Lowest level of a quantum-well structure with 150 meV barriers

In this cross-section the outer rectangles reach to infinity. The inner columns are 8, 6 and 3 nm wide, and the inner rows, from the top, 6 and 3 nm high.

  1   [2]   3    4    5
 [6]  [7]  [8]  [9]  10
 11  [12] [13]  14   15
 16   17  [18]  19   20

Brackets mark the well material, with V = 0 and effective mass m = 0.067. Elsewhere V = 150 meV and m = 0.084. Bound the lowest level E of −∇·c∇ + V in the plane, where c = (38.1/m) meV·nm², and its binding energy below the continuum of the quantum wells. Then bound the probabilities of some well-occupied rectangles.

Bounds, including those on the binding energy and probabilities, are rounded outwards (lower ones down, upper ones up). Gaps, binding energies and the probabilities' ranges come from the printed bounds.

In meV and nm, c = 568.7 in the well and 453.6 outside. Motion along any one column or row costs at least that line's one-dimensional lowest level ε.

line | well widths | ε ≥
column 1, 6, 11, 16 | 6 nm | 50.7
column 2, 7, 12, 17 | unbounded | 0
column 3, 8, 13, 18 | unbounded | 0
column 4, 9, 14, 19 | 6 nm | 50.7
column 5, 10, 15, 20 | no well | 150
row 1, 2, 3, 4, 5 | 8 nm | 36.1
row 6, 7, 8, 9, 10 | unbounded | 0
row 11, 12, 13, 14, 15 | 14 nm | 16.5
row 16, 17, 18, 19, 20 | 6 nm | 50.7

The outermost lines put the continuum's edge between 36.1231 and 36.1232. With ε as the potential along the other axis, and the smaller c throughout, the adiabatic bound is E ≥ 11.2 by columns and 20.3 by rows. Hard walls around an 8 nm strip give E ≤ 568.7×π²/64 ≤ 87.8, too high to show binding.

Hersch's method gives each shared border its own number p, and adds p∫ψ² over that border to the energy on one side and −p∫ψ² on the other, which changes nothing in total. Each rectangle then separates into intervals with these Robin coefficients at their ends (c∂ψ/∂n + pψ = 0), and E is at least the lowest rectangle's level. The table gives each interval's two coefficients and its ground state, with rounded constants and coordinates measured within the rectangle, and adds up the exact levels, each rounded down.

rectangle | x ends: ground state | y ends: ground state | level ≥
1 | (open, −195): exp(0.430x) | (−130, open): exp(−0.287y) | 150 − 83.9 − 37.3 = 28.8
2 | (195, 185): cos(0.238x − 0.96) | (−45, open): exp(−0.0791y) | 32.1 − 3.6 = 28.5
3 | (−185, 25): cosh(0.412(6−x) + 0.13) | (−140, open): exp(−0.309y) | 150 − 77.2 − 43.3 = 29.5
4 | (−25, 175): cos(0.257x + 0.21) | (−260, open): exp(−0.573y) | 150 + 30.0 − 149.1 = 30.9
5 | (−175, open): exp(−0.386x) | (−155, open): exp(−0.342y) | 150 − 67.6 − 53.0 = 29.4
6 | (open, −85): exp(0.149x) | (200, 130): cos(0.270y − 0.92) | −12.8 + 41.4 = 28.6
7 | (85, 35): cos(0.148x − 0.79) | (60, 45): cos(0.167y − 0.56) | 12.4 + 15.9 = 28.3
8 | (−35, 130): sin(0.101(6−x) + 0.42) | (35, 140): cos(0.199y − 0.30) | 5.8 + 22.4 = 28.2
9 | (−130, 260): sinh(0.152(3−x) + 0.35) | (105, 260): sin(0.272(6−y) + 0.54) | −13.2 + 42.0 = 28.8
10 | (−260, open): exp(−0.573x) | (100, 155): cos(0.267y − 0.69) | 150 − 149.1 + 32.2 = 33.1
11 | (open, −125): exp(0.276x) | (215, −200): sinh(0.438y + 1.6) | 150 − 34.5 − 87.3 = 28.2
12 | (125, −5): sin(0.123x + 0.51) | (205, −60): sin(0.193y + 0.49) | 8.6 + 21.1 = 29.7
13 | (5, 200): sin(0.188(6−x) + 0.49) | (80, −35): cos(0.128y − 0.83) | 20.0 + 9.3 = 29.3
14 | (−200, 205): sinh(0.440(3−x) + 2.2) | (50, −105): cosh(0.273y + 0.43) | 150 − 87.9 − 33.9 = 28.2
15 | (−205, open): exp(−0.452x) | (65, −100): cosh(0.249y + 0.66) | 150 − 92.7 − 28.1 = 29.2
16 | (open, −85): exp(0.187x) | (open, −215): exp(0.474y) | 150 − 16.0 − 102.0 = 32.0
17 | (85, −110): cosh(0.244x + 1.0) | (open, −205): exp(0.452y) | 150 − 27.0 − 92.7 = 30.3
18 | (110, 225): cos(0.267x − 0.63) | (open, −80): exp(0.141y) | 40.6 − 11.3 = 29.3
19 | (−225, 225): exp(−0.496x) | (open, −50): exp(0.110y) | 150 − 111.7 − 5.6 = 32.7
20 | (−225, open): exp(−0.496x) | (open, −65): exp(0.143y) | 150 − 111.7 − 9.4 = 28.9

Hence E ≥ 28.2, set by rectangles 8, 11 and 14. Subdividing tightens this. Each row below uses the optimal p on its grid for the lower bound, and Rayleigh–Ritz with piecewise biquadratic functions for the upper one. Those end in exponential tails.

parts per inner side | per open side | numbers p | lower | upper | gap/binding | time
1 | 1 | 31 | 28.75 | 32.98 | 70% | 7 ms
2 | 2 | 142 | 29.77 | 30.48 | 12% | 20 ms
4 | 4 | 604 | 30.02 | 30.13 | 1.8% | 40 ms
8 | 8 | 2488 | 30.093 | 30.121 | 0.47% | 0.2 s
16 | 17 | 10676 | 30.1132 | 30.1201 | 0.11% | 1.4 s

It binds by 6.0030 to 6.0100 meV (the table divides by the first), where the adiabatic bound allows 15.9 and the certificate 8.0.

Add a potential ±v where the ground state has probability P. As a trial state it gives E(±v) ≤ E ± vP, so with E ≤ 30.1201, Hersch's lower bounds on E(+v) and E(−v) confine P.

place | v | E(+v) ≥ | E(−v) ≥ | proved range of P | best trial state
7 | 2 | 30.7188 | 29.4465 | 29.9% to 33.7% | 31.8%
2 | 1 | 30.3284 | 29.8429 | 20.8% to 27.8% | 24.3%
8 | 2 | 30.3545 | 29.8190 | 11.7% to 15.1% | 13.4%
12 | 5 | 30.4603 | 29.7000 | 6.8% to 8.5% | 7.6%
the barrier | 5 | 30.4187 | 29.7567 | 5.9% to 7.3% | 6.6%